Ground-state energy of soft matter in 3 dimensions with the dome-shaped repulsion max(0, 1 − (r/1.4)²)³

Identical classical particles lie in 3 dimensions at mean density 1, with the pair energy v(r) = max(0, 1 − (r/1.4)²)³. They may coincide. Bound e₀, the infimum of the energy per particle e over all periodic configurations, with any cell and any number of particles in it.

Bounds are rounded outwards (lower ones down, upper ones up) after allowing for numerical error, which can move even a round value. Unless stated otherwise, gaps come from the printed bounds, and shares of the gap are rounded so that they add up.

Poisson summation gives, for any smooth and rapidly falling radial h,
e = [ĥ(0) − h(0)]/2 + ½ Σ n (v − h)(r) + ½ Σ m ĥ(k),
where n is the mean number of partners at distance r, m ≥ 0 is the Bragg intensity at |k| > 0 (1 for each reciprocal vector of a lattice), and transforms use exp(−2πik·x). The first term is Cohn and Kumar's bound if h ≤ v and ĥ ≥ 0. Numerically v̂(0) = 1.751, and v̂ dips to −0.021 at k = 1.07, so h = v isn't allowed. The bcc crystal has its first Bragg shell at 1.122, and putting that at the dip would take (1.122/1.07)³ = 1.2 particles per site.

The best trial crystal from a wider scan, and four of its rivals, with each pair on a site costing v(0) = 1. Both v and e use the unrounded r, and e covers all shells, with the tail bounded.
crystal | per site | first three r (n) on other sites | v(r) | e, at most
bcc | 1 | 1.091 (8), 1.26 (6), 1.782 (12) | 0.0605, 0.00687, 0 | 0.2627
A15 | 1 | 1 (1.5), 1.118 (6), 1.225 (6) | 0.118, 0.0475, 0.0129 | 0.2696
fcc | 1 | 1.122 (12), 1.587 (6), 1.944 (24) | 0.0456, 0, 0 | 0.2735
fcc | 2 | 1.414 (24), 2 (12), 2.449 (48) | 0, 0, 0 | 0.501
ideal hcp | 2 | 1.414 (24), 2 (12), 2.309 (4) | 0, 0, 0 | 0.501

A certificate of degree 3. With x = 0.8πr² and y = πk²/0.8, the transform takes x, x², x³ times e⁻ˣ to 1.5 − y, 3.75 − 5y + y², 13.125 − 26.25y + 10.5y² − y³ times 0.8^(−3/2) e⁻ʸ. So
h = (0.998 + 0.147x + 0.0723x² − 0.0378x³) e⁻ˣ has
ĥ = 0.8^(−3/2) (0.9935 + 0.48375y − 0.3246y² + 0.0378y³) e⁻ʸ.
Interval arithmetic proves h ≤ v and ĥ ≥ 0. It's nearly tight at r = 0 (v = 1.000, h = 0.9980), r = 1.22 (v = 0.01393, h = 0.01379) and k = 1.11 (ĥ = 0.00018). With ĥ(0) = 1.3885 it gives e₀ ≥ 0.195.

Higher degrees, verified in the same way, with the best of five widths. Gaps are relative to the upper bound. The shells (uncertified) are the first with a weight over 0.001 in the relaxed optimum, the cheapest n, m ≥ 0 that obey Poisson's formula to that degree. No configuration need have them.
degree | x/πr² | r (n) | k (m) | lower bound | gap | seconds (for that width)
3 | 0.8 | 0 (0.15), 1.219 (17.2) | 1.112 (15.3) | 0.1979 | 25% | 0.05
7 | 0.8 | 0 (0.21), 1.219 (16.4), 2.051 (41.8) | 1.074 (13.6), 1.815 (36.5) | 0.2208 | 16% | 0.05
15 | 0.8 | 0 (0.22), 1.219 (16.3), 2 (30.9) | 1.07 (13.4), 1.757 (25.5) | 0.2233 | 15% | 0.1
27 | 1 | 0 (0.22), 1.219 (16.3), 1.997 (30.3) | 1.07 (13.4), 1.753 (24.9) | 0.2234 | 15% | 0.1
41 | 1.5 | 0 (0.22), 1.219 (16.3), 1.997 (30.2) | 1.07 (13.4), 1.753 (24.9) | 0.2234 | 15% | 0.2
So 0.2234 ≤ e₀ ≤ 0.2627.

The gap, from unrounded values, shell by shell in the best trial state:
shell | n or m | share of gap
r = 1.091 | 8 | 60.2%
r = 1.26 | 6 | 4.0%
r = 1.782 | 12 | 14.9%
k = 1.122 | 12 | 13.4%
k = 1.587 | 6 | 4.8%
k = 1.944 | 24 | 1.0%
Farther shells supply 1.7%.

The last h also proves e₀ ≥ 0.7234ρ − 0.5 at every density ρ.

The relaxed optimum ignores that particles are indivisible. Its shells, unrounded, give the count X in a random ball of volume 1.3 the variance 0.197, but an integer with that mean has at least 0.21. Averaging (X − 1)(X − 2) ≥ 0 gives Yamada's condition Σ n γ(r) ≥ 0.6, where γ is the overlap of two such windows, which ends at r = 1.354. So h + λγ ≤ v adds 0.3λ to the bound. With λ ≈ 0.77 and a new h of degree 41, 0.2278 ≤ e₀ ≤ 0.2627, which closes 11% of the gap. The first shells move to r (n) = 0 (0.27), 1.236 (17.1), 2.026 (31.6), 2.427 (30.2).